Electron capture from hydrogen (n = 2) into Al¹²⁺ (n = 15)

An electron in ℝ³ has H = −½Δ − 13/r_A − 1/r_B in atomic units, with A and B fixed R apart. In ξ = (r_A+r_B)/R and η = (r_B−r_A)/R, the level 15tπ of AlH¹³⁺ has axial angular momentum m = 1, no node in ξ and 13 nodes in η, and 16uπ has one more in η (the names are those of the united atom). How close do their energies E come for 40 ≤ R ≤ 50?

Bounds are rounded outwards (lower ones down, upper ones up). Percentages and the tables' bounds on the gap come from the printed numbers.

A's n = 15 parabolic state with n₁ = 0, n₂ = 13 has E ≈ −0.3756 − 1/R − 45/(2R²) − 525.9/R³, and B's n = 2 state with n₂ = 0 has E ≈ −1/8 − 13/R + 78/R³. To order 1/R these uncertified curves meet at 12/(451/1800) = 47.9, and with all their terms at 44.7. Their combinations have 13 + 0 = 13 or 14 nodes in η.

With E = −2p²/R², 2r_Ar_B(H−E) is the sum of X = −∂(ξ²−1)∂ + 1/(ξ²−1) + p²(ξ²−1) − 14Rξ on ξ > 1 and Y = −∂(1−η²)∂ + 1/(1−η²) + p²(1−η²) − 12Rη on |η| < 1. Both levels use X's lowest eigenvalue α, with Y's 14th or 15th β. Those never coincide, so 15tπ and 16uπ can't cross. As α + β grows with p and vanishes at a level, the level is above a trial energy exactly when α + β > 0 there. On Laguerre and Legendre series, X and Y are diagonal plus a sum of squares. Dropping the squares beyond a cut gives exact floors under α and β, and zeroing the coefficients beyond it gives ceilings.
At R = 44.2 and p = 20.3, 15tπ has α ≤ −572 and β ≤ 570, so α + β ≤ −2, and 16uπ has α ≥ −573.0 and β ≥ 573.7, so α + β ≥ 0.7. In Y, 412.1(1−η²) − 530.4η crests at η = −0.64 with the value 582.8, 12.9 above 15tπ's β ≈ 569.9, so the electron has to tunnel from B to A.

At 44.2, cuts at N Laguerre and L Legendre terms give:
N | L | 15tπ | 16uπ | apart by at least | time
3 | 26 | [−0.840, −0.416] | [−0.813, −0.382] | overlap | 20 ms
3 | 29 | [−0.620, −0.422] | [−0.534, −0.403] | overlap | 20 ms
4 | 32 | [−0.4334, −0.4240] | [−0.4222, −0.4168] | 0.0018 | 20 ms
4 | 35 | [−0.4273, −0.4258] | [−0.4209, −0.4198] | 0.0049 | 20 ms
4 | 38 | [−0.42627, −0.42607] | [−0.42030, −0.41998] | 0.00577 | 20 ms
5 | 38 | [−0.42611, −0.42607] | [−0.42002, −0.41999] | 0.00605 | 20 ms

From 40 to 50 the two trade places. The last column has each one's probability (uncertified) of being on B's side of the crest in Y's potential.
R | 15tπ | 16uπ | gap ≤ | on B
40 | [−0.456, −0.455] | [−0.434, −0.433] | 0.023 | 0.82, 0.18
41 | [−0.448, −0.447] | [−0.431, −0.430] | 0.018 | 0.80, 0.19
43 | [−0.4330, −0.4329] | [−0.4246, −0.4245] | 0.0085 | 0.65, 0.32
44.2 | [−0.426082, −0.426081] | [−0.419995, −0.419994] | 0.00609 | 0.32, 0.65
45 | [−0.4231, −0.4230] | [−0.4159, −0.4158] | 0.0073 | 0.12, 0.85
47 | [−0.419, −0.418] | [−0.404, −0.403] | 0.016 | 0.01, 0.95
50 | [−0.413, −0.412] | [−0.387, −0.386] | 0.027 | <0.01, 0.96

A table says nothing between its rows, but the product RE falls as R grows, by the virial theorem. So on a stretch [x, y] the gap is at least (y × 16uπ's floor at y − x × 15tπ's ceiling at x)/y. For instance,
on [47.5, 50], (47.5×0.417 − 50×0.387)/50 ≥ 0.00915;
on [46.1, 47.5], (46.1×0.42 − 47.5×0.401)/47.5 ≥ 0.00662;
on [45.32, 46.1], (45.32×0.422 − 46.1×0.4094)/46.1 ≥ 0.00545;
on [44.47, 44.83], (44.47×0.4249 − 44.83×0.4168)/44.83 ≥ 0.00468;
on [44.15, 44.47], (44.15×0.4263 − 44.47×0.4187)/44.47 ≥ 0.00453;
on [43.82, 44.15], (43.82×0.4279 − 44.15×0.4203)/44.15 ≥ 0.00440;
on [41.6, 42.75], (41.6×0.4428 − 42.75×0.4254)/42.75 ≥ 0.00548;
on [40, 41.6], (40×0.455 − 41.6×0.429)/41.6 ≥ 0.00850.
11 stretches prove a gap of at least 0.00400, 21 stretches (0.7 s) prove 0.00550, and 53 stretches (1.7 s) prove 0.00600. So the least gap is in [0.00600, 0.00609], which fixes it to 1.5%; its top end is 4.9% of hydrogen's n = 2 binding energy.

The slopes of the two series differ by 12/R² − 45/R³ − 1812/R⁴ = 0.00515 at R = 44.2. With that, Landau–Zener theory (no bound) gives even odds of capture in one passage at the radial speed π(0.00609)²/(2 ln 2 × 0.00515) = 0.016.